A lower bound worked in full for SF₂⁺ with S–F1 at 2.6 Å, (5e, 4o)

The model geometry is C2v, with these bond lengths in Å: each S–F 1.53. Angle: F1–S–F2 102°. From there S–F1 is set to 2.6 Å, the pieces moving rigidly. H is the Coulomb Hamiltonian of 5 electrons in the 4 natural orbitals of a ²A″ CASSCF/cc-pVDZ solution, with 14 inner orbitals (12 a′, 2 a″) kept full.

Orbitals (Cs labels; main atomic weights):
1 (a″): F1 2pπ
2 (a′): σ(S–F1); F1 2p 51%, S 3p 45%
3 (a″): S 3pπ
4 (a′): σ*(S–F1); F1 2p 49%, S 3p 47%

With E_pq = Σ_σ a†_pσ a_qσ, and leaving out the constant energy of the nuclei and inner orbitals, H = Σ h_pq E_pq + ½ Σ (pq|rs)(E_pq E_rs − δ_qr E_ps). The integrals below, rounded to whole millihartrees (mEh), define this finite model, whose lower bounds say nothing about the continuum. Those not related to them by permutation symmetry are zero.
h₁₁ = −3023, h₂₂ = −2510, h₃₃ = −1836, h₄₄ = −2449, h₁₃ = −30, h₂₄ = 585
(11|11) = 906, (22|22) = 463, (33|33) = 501, (44|44) = 485, (11|22) = 519, (11|33) = 196, (11|44) = 528, (22|33) = 318, (22|44) = 472, (33|44) = 330
(12|12) = 23, (13|13) = 2, (14|14) = 24, (23|23) = 13, (24|24) = 251, (34|34) = 15
(11|13) = 26, (11|24) = −309, (12|14) = −23, (12|34) = −2, (13|22) = 7, (13|24) = −16, (13|33) = −12, (13|44) = 7, (14|23) = −1, (22|24) = −110, (23|34) = 13, (24|33) = 124, (24|44) = −110

Enclose its lowest doublet energy E by a trial state and a certificate short enough to check.

Energy bounds are rounded outwards (lower ones down, upper ones up), and floors on eigenvalues and the certificate's constant are rounded down. Gaps come from the printed energies.

The determinant Φ with occupations |2210⟩ has E₀ = 2h₁₁ + 2h₂₂ + h₃₃ + (11|11) + (22|22) + 4(11|22) + 2(11|33) + 2(22|33) − 2(12|12) − (13|13) − (23|23) = −8490. These orthogonal functions have its spin:
E₄₂²Φ/2, with coupling to Φ (24|24) = 251, lies −2h₂₂ + 2h₄₄ − (22|22) + (44|44) − 4(11|22) + 4(11|44) − 2(22|33) + 2(33|44) + 2(12|12) − 2(14|14) + (23|23) − (34|34) = 200 above it
On Φ and these, H − E₀ has the lower triangle [0; 251, 200]. The coefficients 1, −0.68 give E ≤ −8490 − 248.88/1.4624 ≤ −8660.18. Full CI, which is numerically exact, gives E ≤ −8669.480, so the correlation energy E₀ − E is 179.480 mEh.

On 5 electrons, H is a sum over pairs of K = (h + h′)/4 + v, where h and h′ act on the pair's two electrons and v is their repulsion. A doublet has on average 4 singlet and 6 triplet pairs. Each costs at least K's lowest eigenvalue for its spin (the D condition). The normalized pair 11 has 2×(−3023)/4 + 906 = −605.5, and 12 has (−3023 − 2510)/4 + 519 ± 23. Here are K's blocks, as rounded lower triangles, each with a floor on its eigenvalues that was proved by exact elimination.
Singlet 11, 13, 22, 24, 33, 44: [−605.5; 26.2, −1016.8; 23.0, 0, −792.0; −32.5, −3.0, 51.3, −516.8; 2.0, −27.6, 13.0, 18.4, −417.0; 24.0, 0, 251.0, 51.3, 15.0, −739.5] ≥ −1019.8
Singlet 12, 14, 23, 34: [−841.3; −185.8, −816.0; −0.5, −18.0, −755.5; −17.0, −0.5, 283.3, −726.3] ≥ −1025.4
Triplet 12, 14, 23, 34: [−887.3; −139.8, −864.0; 0.5, 14.0, −781.5; −15.0, −0.5, −257.3, −756.3] ≥ −1027.3
Triplet 13, 24: [−1020.8; −1.0, −1018.8] ≥ −1021.3
So E ≥ −4×1025.4 − 6×1027.3 = −10265.4, a gap of 889% of the correlation energy.

Holes give the Q condition. The full shell has the Fock elements F₁₁ = −3023 + 906 + 2×519 − 23 + 2×196 − 2 + 2×528 − 24 = 320, F₂₂ = −2510 + 463 + 2×519 − 23 + 2×318 − 13 + 2×472 − 251 = 284, F₃₃ = −1836 + 501 + 2×196 − 2 + 2×318 − 13 + 2×330 − 15 = 323, F₄₄ = −2449 + 485 + 2×528 − 24 + 2×472 − 251 + 2×330 − 15 = 406, F₁₃ = 12 and F₂₄ = 5, and the energy tr(h + F) = −8485. Its 3 holes have −F for h and the same repulsion, and form 1.5 singlet and 1.5 triplet pairs.
Singlet 11, 13, 22, 24, 33, 44: [586.0; 28.3, −123.5; 23.0, 0, 179.0; −32.5, −3.0, −159.1, 378.0; 2.0, −25.5, 13.0, 18.4, 178.0; 24.0, 0, 251.0, −159.1, 15.0, 79.0] ≥ −128.3
Singlet 12, 14, 23, 34: [240.0; −334.5, 189.0; 1.0, −18.0, 27.5; −17.0, 1.0, 134.5, −19.5] ≥ −133.1
Triplet 12, 14, 23, 34: [194.0; −288.5, 141.0; −1.0, 14.0, 1.5; −15.0, 1.0, −108.5, −49.5] ≥ −136.1
Triplet 13, 24: [−127.5; −1.0, −124.0] ≥ −127.8
So E ≥ −8485 − 1.5×133.1 − 1.5×136.1 = −8888.8, a gap of 122%.

Subtracting squares first does better. Let γ_pq = ⟨E_pq⟩ and Γ_pq,rs = Σ_στ ⟨a†_pσ a†_qτ a_sτ a_rσ⟩ = Γ_qp,sr = Γ_rs,pq in a real state, so that ⟨H⟩ = Σ h_pq γ_pq + ½ Σ (pr|qs) Γ_pq,rs. ‖B‖² is ⟨B†B⟩ summed over any spin components, P†_pq = a†_p↑a†_q↓ + a†_q↑a†_p↓ (one term if p = q), and T†_pq creates a normalized triplet pair.
s₁ = ‖E₂₄ + 0.98E₃₃ + 0.67E₄₂ − 0.53E₁₁‖² = 0.2809γ₁₁ + 0.4489γ₂₂ + 0.9604γ₃₃ + γ₄₄ + 0.2809Γ₁₁,₁₁ − 1.0388Γ₁₃,₁₃ + 1.4489Γ₂₄,₄₂ + 0.9604Γ₃₃,₃₃ − 1.7702Γ₁₂,₁₄ + 1.34Γ₂₂,₄₄ + 3.2732Γ₂₃,₄₃
s₂ = ‖P†₁₁ + 0.06P†₁₃‖² = 1.0072 − 1.0036γ₁₁ − 0.0036γ₃₃ − 0.12γ₁₃ + 0.5Γ₁₁,₁₁ + 0.0036Γ₁₃,₁₃ + 0.0036Γ₁₃,₃₁ + 0.12Γ₁₁,₁₃
s₃ = ‖P†₁₄ − 0.95P†₁₂‖² = 3.805 − 1.9025γ₁₁ − 0.9025γ₂₂ − γ₄₄ + 1.9γ₂₄ + 0.9025Γ₁₂,₁₂ + 0.9025Γ₁₂,₂₁ + Γ₁₄,₁₄ + Γ₁₄,₄₁ − 1.9Γ₁₂,₁₄ − 1.9Γ₁₂,₄₁
s₄ = ‖P†₁₁ − 0.52P†₂₄‖² = 1.5408 − γ₁₁ − 0.2704γ₂₂ − 0.2704γ₄₄ + 0.5Γ₁₁,₁₁ + 0.2704Γ₂₄,₂₄ + 0.2704Γ₂₄,₄₂ − 1.04Γ₁₁,₂₄
s₅ = ‖E₂₁ + 0.42E₄₁ + 0.26E₄₃‖² = 1.1764γ₁₁ + 0.0676γ₃₃ + 0.2184γ₁₃ + Γ₁₂,₂₁ + 0.1764Γ₁₄,₄₁ + 0.0676Γ₃₄,₄₃ + 0.84Γ₁₂,₄₁ + 0.52Γ₁₄,₂₃ + 0.2184Γ₁₄,₄₃
s₆ = ‖E₂₄ + 0.7E₄₂ − 0.57E₁₃ − 0.46E₃₁‖² = 0.2116γ₁₁ + 0.49γ₂₂ + 0.3249γ₃₃ + γ₄₄ + 0.5365Γ₁₃,₃₁ + 1.49Γ₂₄,₄₂ + 0.5244Γ₁₁,₃₃ − 1.718Γ₁₂,₃₄ − 1.784Γ₁₄,₃₂ + 1.4Γ₂₂,₄₄
s₇ = ‖T†₁₂ − 0.91T†₁₄‖² = 5.4843 − 2.74215γ₁₁ − 1.5γ₂₂ − 1.24215γ₄₄ + 2.73γ₂₄ + 0.5Γ₁₂,₁₂ − 0.5Γ₁₂,₂₁ + 0.41405Γ₁₄,₁₄ − 0.41405Γ₁₄,₄₁ − 0.91Γ₁₂,₁₄ + 0.91Γ₁₂,₄₁
s₈ = ‖P†₃₃ − 0.46P†₁₃‖² = 1.4232 − 0.2116γ₁₁ − 1.2116γ₃₃ + 0.92γ₁₃ + 0.2116Γ₁₃,₁₃ + 0.2116Γ₁₃,₃₁ + 0.5Γ₃₃,₃₃ − 0.92Γ₁₃,₃₃
s₉ = ‖E₂₃ + 0.36E₄₁‖² = 0.1296γ₁₁ + γ₃₃ + 0.1296Γ₁₄,₄₁ + Γ₂₃,₃₂ + 0.72Γ₁₂,₄₃
s₁₀ = ‖E₄₃ − 0.19E₄₁ − 0.18E₂₁‖² = 0.0685γ₁₁ + γ₃₃ − 0.38γ₁₃ + 0.0324Γ₁₂,₂₁ + 0.0361Γ₁₄,₄₁ + Γ₃₄,₄₃ + 0.0684Γ₁₂,₄₁ − 0.36Γ₁₄,₂₃ − 0.38Γ₁₄,₄₃

In ⟨H⟩ − 145s₁ − 259.3s₂ − 41.5s₃ − 55.9s₄ − 7s₅ − 15s₆ − 30.3s₇ − 34s₈ − 7s₉ − 4s₁₀, these coefficients change:
constant: −1.0072×259.3 − 3.805×41.5 − 1.5408×55.9 − 5.4843×30.3 − 1.4232×34 ≥ −719.77
γ₁₁: −3023 − 0.2809×145 + 1.0036×259.3 + 1.9025×41.5 + 55.9 − 1.1764×7 − 0.2116×15 + 2.74215×30.3 + 0.2116×34 − 0.1296×7 − 0.0685×4 ≈ −2590.95
γ₂₂: −2510 − 0.4489×145 + 0.9025×41.5 + 0.2704×55.9 − 0.49×15 + 1.5×30.3 ≈ −2484.42
γ₃₃: −1836 − 0.9604×145 + 0.0036×259.3 − 0.0676×7 − 0.3249×15 + 1.2116×34 − 7 − 4 ≈ −1949.48
γ₄₄: −2449 − 145 + 41.5 + 0.2704×55.9 − 15 + 1.24215×30.3 ≈ −2514.75
γ₁₃: −60 + 0.12×259.3 − 0.2184×7 − 0.92×34 + 0.38×4 ≈ −60.17
γ₂₄: 1170 − 1.9×41.5 − 2.73×30.3 ≈ 1008.43
Γ₁₁,₁₁: 453 − 0.2809×145 − 0.5×259.3 − 0.5×55.9 ≈ 254.67
Γ₁₂,₁₂: 519 − 0.9025×41.5 − 0.5×30.3 ≈ 466.4
Γ₁₂,₂₁: 23 − 0.9025×41.5 − 7 + 0.5×30.3 − 0.0324×4 ≈ −6.43
Γ₁₃,₁₃: 196 + 1.0388×145 − 0.0036×259.3 − 0.2116×34 ≈ 338.5
Γ₁₃,₃₁: 2 − 0.0036×259.3 − 0.5365×15 − 0.2116×34 ≈ −14.18
Γ₁₄,₁₄: 528 − 41.5 − 0.41405×30.3 ≈ 473.95
Γ₁₄,₄₁: 24 − 41.5 − 0.1764×7 + 0.41405×30.3 − 0.1296×7 − 0.0361×4 ≈ −7.24
Γ₂₃,₃₂: 13 − 7 = 6
Γ₂₄,₂₄: 472 − 0.2704×55.9 ≈ 456.88
Γ₂₄,₄₂: 251 − 1.4489×145 − 0.2704×55.9 − 1.49×15 ≈ 3.44
Γ₃₃,₃₃: 250.5 − 0.9604×145 − 0.5×34 ≈ 94.24
Γ₃₄,₄₃: 15 − 0.0676×7 − 4 ≈ 10.53
Γ₁₁,₁₃: 52 − 0.12×259.3 ≈ 20.88
Γ₁₁,₂₄: −46 + 1.04×55.9 ≈ 12.14
Γ₁₁,₃₃: 2 − 0.5244×15 ≈ −5.87
Γ₁₂,₁₄: −618 + 1.7702×145 + 1.9×41.5 + 0.91×30.3 ≈ −254.9
Γ₁₂,₃₄: −32 + 1.718×15 = −6.23
Γ₁₂,₄₁: −46 + 1.9×41.5 − 0.84×7 − 0.91×30.3 − 0.0684×4 ≈ −0.88
Γ₁₂,₄₃: −2 − 0.72×7 = −7.04
Γ₁₃,₃₃: −24 + 0.92×34 = 7.28
Γ₁₄,₂₃: −4 − 0.52×7 + 0.36×4 = −6.2
Γ₁₄,₃₂: −32 + 1.784×15 = −5.24
Γ₁₄,₄₃: −0.2184×7 + 0.38×4 ≈ −0.01
Γ₂₂,₄₄: 251 − 1.34×145 − 1.4×15 = 35.7
Γ₂₃,₄₃: 248 − 3.2732×145 ≈ −226.61
Sharing each, unrounded, among its equal moments gives new integrals, and a new K.
Singlet 11, 13, 22, 24, 33, 44: [−786.14; 4.13, −810.78; 23.00, 0, −779.21; 8.58, −3.00, 22.70, −789.46; −5.87, −5.49, 13.00, 18.38, −786.25; 24.00, 0, 35.70, 22.70, 15.00, −772.37] ≥ −812.58
Singlet 12, 14, 23, 34: [−808.88; −1.83, −809.71; −0.52, −5.72, −784.47; −6.64, −0.53, 25.75, −775.53] ≥ −812.58
Triplet 12, 14, 23, 34: [−796.01; −0.96, −795.23; 0.52, −0.48, −796.47; 0.41, −0.52, 0.25, −796.58] ≥ −796.84
Triplet 13, 24: [−782.43; −1.00, −796.35] ≥ −796.43
So E ≥ −719.77 − 4×812.58 − 6×796.84 = −8751.13, a gap of 45%, and with the short trial state −8751.13 ≤ E ≤ −8660.18.

What each square buys, with the weights optimized afresh each time:
square | E ≥ with those up to it | E ≥ with all but it
s₁ | −9179 | −9663
s₂ | −8973 | −8987
s₃ | −8901 | −8852.3
s₄ | −8845.3 | −8784.4
s₅ | −8821.4 | −8768.1
s₆ | −8809.9 | −8802.7
s₇ | −8788.3 | −8803.9
s₈ | −8763.7 | −8779.0
s₉ | −8757.6 | −8763.7
s₁₀ | −8748.9 | −8757.6

A semidefinite program over all squares of aa, a†a† and a†a (DQG) certifies −8672.64 (a gap of 1.8%, in 0.02 s). Adding T1 and T2′, the sums of two squares of cubic operators whose three-electron terms cancel, gives −8669.565 (a gap of 0.047%, in 0.05 s).